Extinction rate of an epidemic with temporary immunity

Each site of an infinite chain is empty (0) or holds a particle (infected, I, or recovered and immune, R). Strings of adjacent sites change as follows:
I → R at rate 1
R → 0 at rate 2
I0 → II and 0I → II at rate 0.25 each
I0 → 0I and 0I → I0 at rate 0.75 each
Bound the gap α above the empty state: the supremum of the rates at which the mean particle number decays exponentially from every finite start.

Bounds are rounded outwards (lower ones down, upper ones up). Percentages come from the printed bounds.

Let [w] count the occurrences of a pattern w, with * for any site, and let a prime denote the expected rate of change. Empty sites can be eliminated, as in [I0] = [I] − [II] − [IR]. Then
[I]′ = −0.5[I] − 0.5[II] − 0.25[IR] − 0.25[RI]
[R]′ = [I] − 2[R]
[II]′ = 0.5[I] − 4[II] − 0.25[IR] − 0.25[RI] + 2[I*I] − 0.5[III] + 0.75[IIR] − 2[IRI] + 0.75[RII]
[IR]′ = [II] − 3.75[IR] + [I*R] − 0.25[IIR] − [IRR] + 0.75[RIR]
[RI]′ = [II] − 3.75[RI] + [R*I] − 0.25[RII] + 0.75[RIR] − [RRI]

Lower bounds. These equations need not close. It is enough to find a combination F, at least a multiple of the particle number, with F′ ≤ −γF in every finite configuration; then α ≥ γ.
- F = 50[I] + [R] has F′ = −24[I] − 2[R] − 25[II] − 12.5[IR] − 12.5[RI]. On the configurations I, R, II, IR, RI, RR, −F′/F is 0.48, 2.00, 0.73, 0.75, 0.75, 2.00. In general −F′ − 0.48F = 1.52[R] + 25[II] + 12.5[IR] + 12.5[RI] ≥ 0, so α ≥ 0.48.
- F = 50[I] + [R] − 9[II] − 3[IR] − 4[RI] = 41[I] + [R] + 4[0I] + 5[I0] + 2[IR] has F′ = −28.5[I] − 2[R] + 4[II] + [IR] + 4.75[RI] − 18[I*I] − 3[I*R] + 4.5[III] − 6[IIR] + 18[IRI] + 3[IRR] − 4[R*I] − 5.75[RII] − 5.25[RIR] + 4[RRI]. On the configurations I, R, II, IR, RI, RR, −F′/F is 0.57, 2.00, 0.58, 0.61, 0.55, 2.00. In general −F′ − 0.54F = 0.37[R] + 3.86[II] + 2.12[IR] + 1.09[R0] + 1.09[RR] + 1.5[0I0] + 18[I0I] + 3[I0R] + 12[III] + 7.5[IIR] + 4[R0I] + 8.25[RII] + 3.75[RIR] ≥ 0, so α ≥ 0.54.

Upper bounds. Ending the process once its particles span more than 2 sites only speeds the decay. The shapes I, R, II, IR, RI, RR then have the generator G = [[−1.5,1,0.5,0,0,0], [0,−2,0,0,0,0], [0,0,−4,1,1,0], [2,0,0,−4,0,1], [2,0,0,0,−4,1], [0,4,0,0,0,−4]]. The vector f = (10, 0, 5, 7, 7, 0) has −Gf = (12.5, 0, 6, 8, 8, 0) ≤ 1.25f, so α ≤ 1.25. Widths 1, 2, 3, 5, 7 with f optimized give 1.50, 1.24, 0.985, 0.755, 0.679 (the last in 2 s).

An F with F′ ≥ −γF likewise gives α ≤ γ. Linear programs over the patterns up to each length, verified in integers, give:
length | α ≥ | α ≤ | seconds
1 | 0.498 | 1.00 | 0.2
2 | 0.590 | 0.884 | 0.2
3 | 0.623 | 0.777 | 0.3
4 | 0.633 | 0.713 | 0.7
5 | 0.635 | 0.679 | 6

So 0.635 ≤ α ≤ 0.679, a width of 6.5% of the upper bound. Counts of single sites reach 73% of the upper bound.